Josephson-coupled rotors on a tree of seven sites

Each site has an angle θᵢ of period 2π, with Lᵢ = −i∂/∂θᵢ and θᵢⱼ = θᵢ − θⱼ. Enclose the lowest eigenvalue E₀ of
  (a) H = 3L₁² + 2L₂² + 2L₃² + L₄² + 2L₅² + 3L₆² + 3L₇² − 12 cos θ₁₂ − 16 cos θ₂₃ − 16 cos θ₃₄ − 40 cos θ₃₅ − 12 cos θ₅₆ − 40 cos θ₆₇
  (b) H = 2L₁² + L₂² + 3L₃² + 2L₄² + L₅² + 3L₆² + 2L₇² − 60 cos θ₁₂ − 6 cos θ₂₃ − 60 cos θ₃₄ − 16 cos θ₃₅ − 6 cos θ₅₆ − 60 cos θ₆₇
  (c) H = L₁² + L₂² + 2L₃² + 2L₄² + 2L₅² + L₆² + 2L₇² − 8 cos θ₁₂ − 60 cos θ₂₃ − 8 cos θ₃₄ − 8 cos θ₃₅ − 6 cos θ₅₆ − 8 cos θ₆₇
  (d) H = L₁² + L₂² + L₃² + 2L₄² + 2L₅² + L₆² + L₇² − 8 cos θ₁₂ − 8 cos θ₂₃ − 30 cos θ₃₄ − 8 cos θ₃₅ − 8 cos θ₅₆ − 30 cos θ₆₇

Bounds are rounded outwards (lower ones down, upper ones up). Percentages come from the rounded numbers as printed.

(a) For positive ψ, the least value of Hψ/ψ is a lower bound (Barta). Take ln ψ = cos θ₁₂ + (1/2) cos θ₂₃ + cos θ₃₄ + (3/2) cos θ₃₅ + (1/2) cos θ₅₆ + (3/2) cos θ₆₇. With aᵢⱼ for its coefficients and sᵢ = Σⱼ aᵢⱼ, Lᵢ²ψ/ψ = Σⱼ aᵢⱼ cos θᵢⱼ − (Σⱼ aᵢⱼ sin θᵢⱼ)², and by Cauchy–Schwarz the square is at most sᵢΣⱼ aᵢⱼ sin²θᵢⱼ. The sites have s = 1, 3/2, 3, 1, 2, 2, 3/2. For H = Σ CᵢLᵢ² − Σ Jᵢⱼ cos θᵢⱼ, a bond with cosine c then contributes at least −aᵢⱼ(Cᵢsᵢ + Cⱼsⱼ)(1 − c²) − [Jᵢⱼ − aᵢⱼ(Cᵢ + Cⱼ)]c:
  1–2: −6(1 − c²) − 7c ≥ −193/24, at c = 7/12
  2–3: −(9/2)(1 − c²) − 14c ≥ −14, at c = 1
  3–4: −7(1 − c²) − 13c ≥ −365/28, at c = 13/14
  3–5: −15(1 − c²) − 34c ≥ −34, at c = 1
  5–6: −5(1 − c²) − (19/2)c ≥ −761/80, at c = 19/20
  6–7: −(63/4)(1 − c²) − 31c ≥ −7813/252, at c = 62/63
Adding the minima, E₀ ≥ −109.5939.

For an upper bound, take cos⁴(θ₁₂/2) cos⁴(θ₂₃/2) cos⁶(θ₃₄/2) cos⁸(θ₃₅/2) cos⁴(θ₅₆/2) cos⁶(θ₆₇/2). These bonds form a tree, so their angles are independent. A power n has ⟨cos θ⟩ = n/(n + 1), and adds n²/(8n − 4) to ⟨L²⟩ at each end. So ⟨H⟩ = 5·(4/7) + 4·(4/7) + 3·(9/11) + 4·(16/15) + 5·(4/7) + 6·(9/11) − 12·(4/5) − 16·(4/5) − 16·(6/7) − 40·(8/9) − 12·(4/5) − 40·(6/7) ≤ −95.9252.

Hence −109.5939 ≤ E₀ ≤ −95.9252, a gap of 34% of the trial energy's height above the classical minimum (136 − 95.9252 = 40.0748).

(b) Take ln ψ = 3 cos θ₁₂ + (1/2) cos θ₂₃ + 2 cos θ₃₄ + (1/2) cos θ₃₅ + (1/2) cos θ₅₆ + 2 cos θ₆₇. The sites have s = 3, 7/2, 3, 2, 1, 5/2, 2. The bonds give
  1–2: −(57/2)(1 − c²) − 51c ≥ −975/19, at c = 17/19
  2–3: −(25/4)(1 − c²) − 4c ≥ −689/100, at c = 8/25
  3–4: −26(1 − c²) − 50c ≥ −1301/26, at c = 25/26
  3–5: −5(1 − c²) − 14c ≥ −14, at c = 1
  5–6: −(17/4)(1 − c²) − 4c ≥ −353/68, at c = 8/17
  6–7: −23(1 − c²) − 50c ≥ −50, at c = 1
Adding the minima, E₀ ≥ −177.4355.

For an upper bound, take cos¹²(θ₁₂/2) cos²(θ₂₃/2) cos⁸(θ₃₄/2) cos⁴(θ₃₅/2) cos²(θ₅₆/2) cos⁸(θ₆₇/2). So ⟨H⟩ = 3·(36/23) + 4·(1/3) + 5·(16/15) + 4·(4/7) + 4·(1/3) + 5·(16/15) − 60·(12/13) − 6·(2/3) − 60·(8/9) − 16·(4/5) − 6·(2/3) − 60·(8/9) ≤ −162.5365.

Hence −177.4355 ≤ E₀ ≤ −162.5365, a gap of 33% of the trial energy's height above the classical minimum (208 − 162.5365 = 45.4635).

(c) Take ln ψ = cos θ₁₂ + (5/2) cos θ₂₃ + (1/2) cos θ₃₄ + (1/2) cos θ₃₅ + (1/2) cos θ₅₆ + cos θ₆₇. The sites have s = 1, 7/2, 7/2, 1/2, 1, 3/2, 1. The bonds give
  1–2, 3–5: −(9/2)(1 − c²) − 6c ≥ −13/2, at c = 2/3
  2–3: −(105/4)(1 − c²) − (105/2)c ≥ −105/2, at c = 1
  3–4: −4(1 − c²) − 6c ≥ −25/4, at c = 3/4
  5–6: −(7/4)(1 − c²) − (9/2)c ≥ −9/2, at c = 1
  6–7: −(7/2)(1 − c²) − 5c ≥ −37/7, at c = 5/7
Adding the minima, E₀ ≥ −2283/28 ≥ −81.5358.

For an upper bound, take cos⁴(θ₁₂/2) cos¹²(θ₂₃/2) cos⁴(θ₃₄/2) cos⁴(θ₃₅/2) cos⁴(θ₅₆/2) cos⁴(θ₆₇/2). So ⟨H⟩ = 2·(4/7) + 3·(36/23) + 4·(4/7) + 4·(4/7) + 3·(4/7) + 3·(4/7) − 8·(4/5) − 60·(12/13) − 8·(4/5) − 8·(4/5) − 6·(4/5) − 8·(4/5) ≤ −71.9461.

Hence −81.5358 ≤ E₀ ≤ −71.9461, a gap of 37% of the trial energy's height above the classical minimum (98 − 71.9461 = 26.0539).

(d) Take ln ψ = cos θ₁₂ + (1/2) cos θ₂₃ + 2 cos θ₃₄ + (1/2) cos θ₃₅ + (1/2) cos θ₅₆ + (5/2) cos θ₆₇. The sites have s = 1, 3/2, 3, 2, 1, 3, 5/2. The bonds give
  1–2: −(5/2)(1 − c²) − 6c ≥ −6, at c = 1
  2–3: −(9/4)(1 − c²) − 7c ≥ −7, at c = 1
  3–4: −14(1 − c²) − 24c ≥ −170/7, at c = 6/7
  3–5, 5–6: −(5/2)(1 − c²) − (13/2)c ≥ −13/2, at c = 1
  6–7: −(55/4)(1 − c²) − 25c ≥ −1105/44, at c = 10/11
Adding the minima, E₀ ≥ −75.3994.

For an upper bound, take cos⁴(θ₁₂/2) cos⁴(θ₂₃/2) cos⁸(θ₃₄/2) cos⁴(θ₃₅/2) cos⁴(θ₅₆/2) cos¹⁰(θ₆₇/2). So ⟨H⟩ = 2·(4/7) + 2·(4/7) + 3·(16/15) + 3·(4/7) + 3·(4/7) + 2·(25/19) − 8·(4/5) − 8·(4/5) − 30·(8/9) − 8·(4/5) − 8·(4/5) − 30·(10/11) ≤ −67.9935.

Hence −75.3994 ≤ E₀ ≤ −67.9935, a gap of 31% of the trial energy's height above the classical minimum (92 − 67.9935 = 24.0065).